Ground-space overlaps and the gap of a qutrit chain with a matrix-product ground state

On an infinite chain with the states |0⟩, |1⟩, |2⟩, Ω has amplitudes ⋯A(s₁)A(s₂)⋯, where
A(0) = [[1,1], [1,0]]
A(1) = [[1,−1], [0,−1]]
A(2) = [[1,1], [−1,−1]]
In H = Σhᵢ, each h projects 2 adjacent sites on the kernel of their density matrix in Ω. Bound the bulk gap Δ.

All bounds are rounded outwards (lower ones down, upper ones up). Percentages come from the printed bounds.

The entries of A(s₁)A(s₂) give the 2-site states that occur in Ω:
(1,1): 2|00⟩ + |01⟩ + |11⟩ + 2|12⟩ + 2|20⟩ + |21⟩
(1,2): |00⟩ − 2|01⟩ + |10⟩ + 2|12⟩ + |20⟩ − 2|21⟩
(2,1): |00⟩ + |01⟩ + |02⟩ − |10⟩ + |12⟩ − 2|20⟩ − |21⟩
(2,2): |00⟩ − |01⟩ + |02⟩ + |11⟩ + |12⟩ − |20⟩ + 2|21⟩
They span 4 of 9 dimensions. Products of length 2 span all 2×2 matrices and 3 sites have exactly 4 zero-energy states. So on any longer stretch those differ only by their end indices, and Ω is the infinite chain's only one.

Lower bounds. Let εₘ be the least nonzero level of m consecutive terms with open ends. Terms more than 1 apart commute, so their products are ≥ 0, and ‖h‖ ≤ 1. Squaring the block and adding its translates, as Knabe did, then gives Δ ≥ (mεₘ − 1)/(m − 1). Gosset and Mozgunov's weights j(m + 1 − j) on the terms give (35/32)(ε₅ − 1/7) at m = 5. A semidefinite program also finds a γ for which H² − γH splits into positive m-term pieces and positive distant products, so Δ ≥ γ.
m | largest matrix | εₘ ≥ | Knabe | Gosset–Mozgunov | unknowns in the program | γ | seconds
2 | 26 | 0.4773 | none | none | 11 | 0.0242 | 0.02
3 | 80 | 0.4072 | 0.1108 | 0.148 | 254 | 0.252 | 0.1
4 | 242 | 0.3642 | 0.152 | 0.195 | 2927 | 0.2731 | 8
5 | 728 | 0.3406 | 0.175 | 0.216 | – | not run | 0.4

The transfer map E(X) = ΣA(s)XA(s)ᵀ is [[3,1,1,3], [0,−2,0,0], [0,0,−2,0], [2,1,1,2]] on X₁₁,X₁₂,X₂₁,X₂₂. From (x + 2)²x(x − 5) = 0 its top eigenvalue is λ = 5, with left eigenvector L = [[7,2], [2,7]] and right R = diag(3, 2). The next in modulus is −2, so the correlation length is 1.09.

Inner products of n-site ground states are entries of Eⁿ:
E²: [[15,4,4,15], [0,4,0,0], [0,0,4,0], [10,2,2,10]]
E³: [[75,22,22,75], [0,−8,0,0], [0,0,−8,0], [50,16,16,50]]
E⁴: [[375,106,106,375], [0,16,0,0], [0,0,16,0], [250,68,68,250]]
E⁵: [[1875,538,538,1875], [0,−32,0,0], [0,0,−32,0], [1250,364,364,1250]]
They fix δ = ‖G_XY G_YZ − G_XYZ‖, where G projects on the zero-energy states of adjacent stretches X, Y, Z. Following Fannes, Nachtergaele and Werner, cover the chain by blocks XY of m terms, s = |X| = |Z| sites apart. Each is at least εₘ(1 − G), and those projectors add up to an operator with gap at least 1 − 2δ. Averaging over the s placements gives Δ ≥ (s/m)εₘ(1 − 2δ):
2+1+2 sites: δ ≤ 0.48, Δ ≥ (2/2)·0.4773·0.04 ≥ 0.0190
2+2+2 sites: δ ≤ 0.175, Δ ≥ (2/3)·0.4072·0.65 ≥ 0.176
3+2+3 sites: δ ≤ 0.173, Δ ≥ (3/4)·0.3642·0.654 ≥ 0.178
3+3+3 sites: δ ≤ 0.0685, Δ ≥ (3/5)·0.3406·0.863 ≥ 0.176
Nachtergaele's martingale method instead sorts an excitation by the leftmost site Z at which it leaves the ground space. If YZ has n sites and m terms, X is infinite and δ√n < 1, then Δ ≥ εₘ(1 − δ√n)²/m:
∞+2+1 sites: δ ≤ 0.172, δ√3 ≤ 0.298, Δ ≥ 0.4773·0.702²/2 ≥ 0.117
∞+3+1 sites: δ ≤ 0.0687, δ√4 ≤ 0.138, Δ ≥ 0.4072·0.862²/3 ≥ 0.100
∞+4+1 sites: δ ≤ 0.0273, δ√5 ≤ 0.062, Δ ≥ 0.3642·0.938²/4 ≥ 0.0801
∞+5+1 sites: δ ≤ 0.011, δ√6 ≤ 0.027, Δ ≥ 0.3406·0.973²/5 ≥ 0.0644

One site has density matrix [[68,9,10], [9,57,15], [10,15,50]]/175. A single mode Σₓe^(ikx)(Oₓ − ⟨O⟩)Ω is orthogonal to Ω, so Δ is at most its energy f/S, where f and S are the Fourier sums over all x of ⟨O₀†HOₓ⟩ and of the connected Cₓ = ⟨O₀†Oₓ⟩. Cₓ and S come from unrounded values:
O | ⟨O⟩ | C₀, C₁, C₂ | f | k | S | Δ ≤
|0⟩⟨0| | 68/175 | 0.238, 0.0376, −0.0170 | 0.303 + 0.131 cos k | 2π/3 | 0.231 | 1.03
|0⟩⟨1| | 9/175 | 0.323, −0.0701, 0.0305 | 0.377 − 0.0533 cos k | π | 0.565 | 0.762
|0⟩⟨2| | 2/35 | 346/1225, −12/245, 64/6125 | 0.3437 − 0.05505 cos k | π | 218/525 | 0.961
|1⟩⟨0| | 9/175 | 0.386, −0.0701, 0.0305 | 0.362 + 0.0134 cos k | π | 0.628 | 0.556
|1⟩⟨1| | 57/175 | 0.220, −0.0661, 0.0244 | 0.209 − 0.0179 cos k | π | 0.433 | 0.525
|1⟩⟨2| | 3/35 | 341/1225, −16/1225, 1/245 | 0.463 − 0.0389 cos k | π | 167/525 | 1.58
|2⟩⟨0| | 2/35 | 472/1225, −12/245, 64/6125 | 0.4255 + 0.004317 cos k | π | 272/525 | 0.813
|2⟩⟨1| | 3/35 | 78/245, −16/1225, 1/245 | 0.531 − 0.0428 cos k | π | 188/525 | 1.61
|2⟩⟨2| | 2/7 | 10/49, −4/49, 8/245 | 0.1684 − 0.03608 cos k | π | 10/21 | 0.430
Optimizing a plane wave of one tensor that replaces the A's on 1, 2, 3, 4, 5 sites (8, 24, 72, 216, 648 parameters, 2 s) gives Δ ≤ 0.285, 0.2750, 0.2748, 0.2748, 0.2748 at k = π.

So 0.2731 ≤ Δ ≤ 0.2748, a width of 0.62% of the upper bound. Overlapping blocks reach 65% of the upper bound, and the martingale method 43%.